How many s, p, d, f and g electrons does Th¹⁸⁺ have?

The thorium ion Th¹⁸⁺ has 72 electrons and a fixed nucleus, with H = Σᵢ(−½∇ᵢ² − 90/rᵢ) + W (continuum, nonrelativistic, atomic units), where W sums 1/rᵢⱼ over 2556 pairs. Let n count the electrons with orbital angular momentum l. Bound ⟨n⟩ in an exact ground state, of energy E.

Bounds are rounded outwards (lower ones down, upper ones up). The gap and percentages come from the printed numbers.

The Hartree–Fock determinant [Xe] 4f¹⁴ 5d⁴ ⁵D gives E ≤ −24253. So for any number t, a lower bound L on H + tn gives, in the ground state, t⟨n⟩ ≥ L − E ≥ L + 24253. Smearing the 72 electrons to Gaussians of width s lowers their repulsion, and their difference from a screening charge (charges q shaped like exp(−r²/a²)) has a positive Coulomb energy. Dropping that square gives Onsager's inequality W ≥ Σᵢu(rᵢ) − D, with u(r) = maxₛ[Σq erf(r/√(a² + s²))/r − 1/(√(2π)s)] and D = ΣΣqq′/√(π(a² + a′²)). That leaves independent electrons, whose lowest levels we add up. At t = 0, (q, a) = (3.3, 0.022), (13.7, 0.08), (31.8, 0.24), (22.9, 0.56) gives D ≤ 8363.98 (the unrounded sum of self-energies near 197, 936, 1681, 374 and cross terms near 615, 491, 152, 1943, 626, 1349). At a few radii, with one term for each Gaussian and the smeared electron's self-energy last, adding the terms as rounded:

r | best s | u(r) | screened charge 90 − ru
0.01 | 0.012 | 141 + 190 + 149 + 46 − 33 = 493 | 85.1
0.03 | 0.017 | 96 + 181 + 148 + 46 − 23 = 448 | 76.6
0.1 | 0.036 | 33.0 + 122.3 + 139.9 + 45.6 − 11.1 = 329.7 | 57.0
0.3 | 0.084 | 11.0 + 45.7 + 95.9 + 41.7 − 4.7 = 189.6 | 33.1
1 | 0.34 | 3.30 + 13.70 + 31.78 + 22.19 − 1.17 = 69.80 | 20.2

Lower bounds on the filled levels of −½∇² − 90/r + u are 1s² −3571.97, 2s² −633.51, 2p⁶ −614.91, 3s² −170.70, 3p⁶ −161.20, 3d¹⁰ −142.93, 4s² −53.54, 4p⁶ −49.08, 4d¹⁰ −40.64, 4f¹⁴ −28.95, 5s² −21.57, 5p⁶ −19.74, 5d⁴ −16.43, so E ≥ −16278.88 − 8363.98 ≥ −24643. That gap, 390 or 1.6% of the upper bound's size, gets divided by t, so t can't be small, while a large t distorts the atom.

The term tn shifts every level of one l by t, so t > 0 bounds the count from below and t < 0 from above. Each time the screening is refitted and the levels are refilled. An l that the determinant leaves empty is only lowered. The table has the best t tried from a round series, and, if that gives information, a smaller and a larger one.

l | t | L | count
s | 100 | −23958 | ≥ 2.9
s | 200 | −23443 | ≥ 4.0
s | 500 | −22243 | ≥ 4.0
s | −20 | −24903 | ≤ 32.5
s | −50 | −25560 | ≤ 26.2
s | −100 | −27336 | ≤ 30.9
p | 70 | −23552 | ≥ 10.0
p | 150 | −22592 | ≥ 11.0
p | 300 | −21633 | ≥ 8.7
p | −20 | −25196 | ≤ 47.2
p | −50 | −26292 | ≤ 40.8
p | −100 | −28800 | ≤ 45.5
d | 70 | −23614 | ≥ 9.1
d | 150 | −22827 | ≥ 9.5
d | 300 | −22735 | ≥ 5.0
d | −20 | −25238 | ≤ 49.3
d | −50 | −26476 | ≤ 44.5
d | −100 | −29034 | ≤ 47.9
f | 3000 | −24347 | ≥ −0.1 (no information)
f | −20 | −25083 | ≤ 41.5
f | −50 | −25991 | ≤ 34.8
f | −100 | −28137 | ≤ 38.9
g | −15 | −24695 | ≤ 29.5
g | −30 | −24909 | ≤ 21.9
g | −70 | −26091 | ≤ 26.3

With the p levels raised by 150, (q, a) = (2.9, 0.021), (11.6, 0.072), (29.8, 0.21), (27.4, 0.6) gives D ≤ 8008.94 and, per electron, the lower bounds 1s² −3580.83, 2s² −640.83, 2p⁶ −472.41, 3s² −176.87, 3d¹⁰ −149.41, 4s² −58.23, 4d¹⁰ −45.40, 4f¹⁴ −33.82, 5s² −23.39, 5d¹⁰ −18.00, 3p⁶ −17.48, 5f⁶ −13.61, so H + tn ≥ −14582.88 − 8008.94 ≥ −22592. Compared with t = 0, the filling has 6 more in 5d and 6 more in 5f, with 6 fewer in 4p and 6 fewer in 5p. Hence the p count is ≥ (−22592 + 24253)/150 ≥ 11.0.

With the d levels raised by 150, (q, a) = (2.9, 0.02), (9.1, 0.066), (26.8, 0.19), (32.7, 0.6) gives D ≤ 7452.08 and, per electron, the lower bounds 1s² −3595.14, 2s² −656.89, 2p⁶ −638.83, 3s² −187.90, 3p⁶ −178.90, 4s² −64.24, 4p⁶ −59.90, 4f¹⁴ −40.58, 5s² −25.58, 5p⁶ −23.62, 5f¹⁴ −15.45, 6s² −12.97, 6p⁶ −12.11, 3d² −12.07, so H + tn ≥ −15374.16 − 7452.08 ≥ −22827. Compared with t = 0, the filling has 14 more in 5f, 2 more in 6s and 6 more in 6p, with 8 fewer in 3d, 10 fewer in 4d and 4 fewer in 5d. Hence the d count is ≥ (−22827 + 24253)/150 ≥ 9.5.

With the g levels lowered by 30, (q, a) = (3.6, 0.023), (15, 0.085), (30.9, 0.26), (22.1, 0.7) gives D ≤ 7799.63 and, per electron, the lower bounds 1s² −3583.45, 2s² −645.23, 2p⁶ −626.57, 3s² −181.42, 3p⁶ −172.02, 3d¹⁰ −154.07, 4s² −60.61, 4p⁶ −56.19, 4d¹⁰ −47.91, 5g¹⁸ −40.27, 4f⁸ −36.74, so H + tn ≥ −17108.68 − 7799.63 ≥ −24909. Compared with t = 0, the filling has 18 more in 5g, with 6 fewer in 4f, 2 fewer in 5s, 6 fewer in 5p and 4 fewer in 5d. Hence the g count is ≤ (−24909 + 24253)/(−30) ≤ 21.9.

Taking the best rows, and that each count lies between 0 and 72:

l | determinant | certified
s | 2 + 2 + 2 + 2 + 2 | 4.0 to 26.2
p | 6 + 6 + 6 + 6 | 11.0 to 40.8
d | 10 + 10 + 4 | 9.5 to 44.5
f | 14 | 0.0 to 34.8
g | 0 | 0.0 to 21.9

The lower bounds account for 24.5 of the 72 electrons, or 34%. The table shows a positive mean count for s, p and d, and leaves that open for f and g.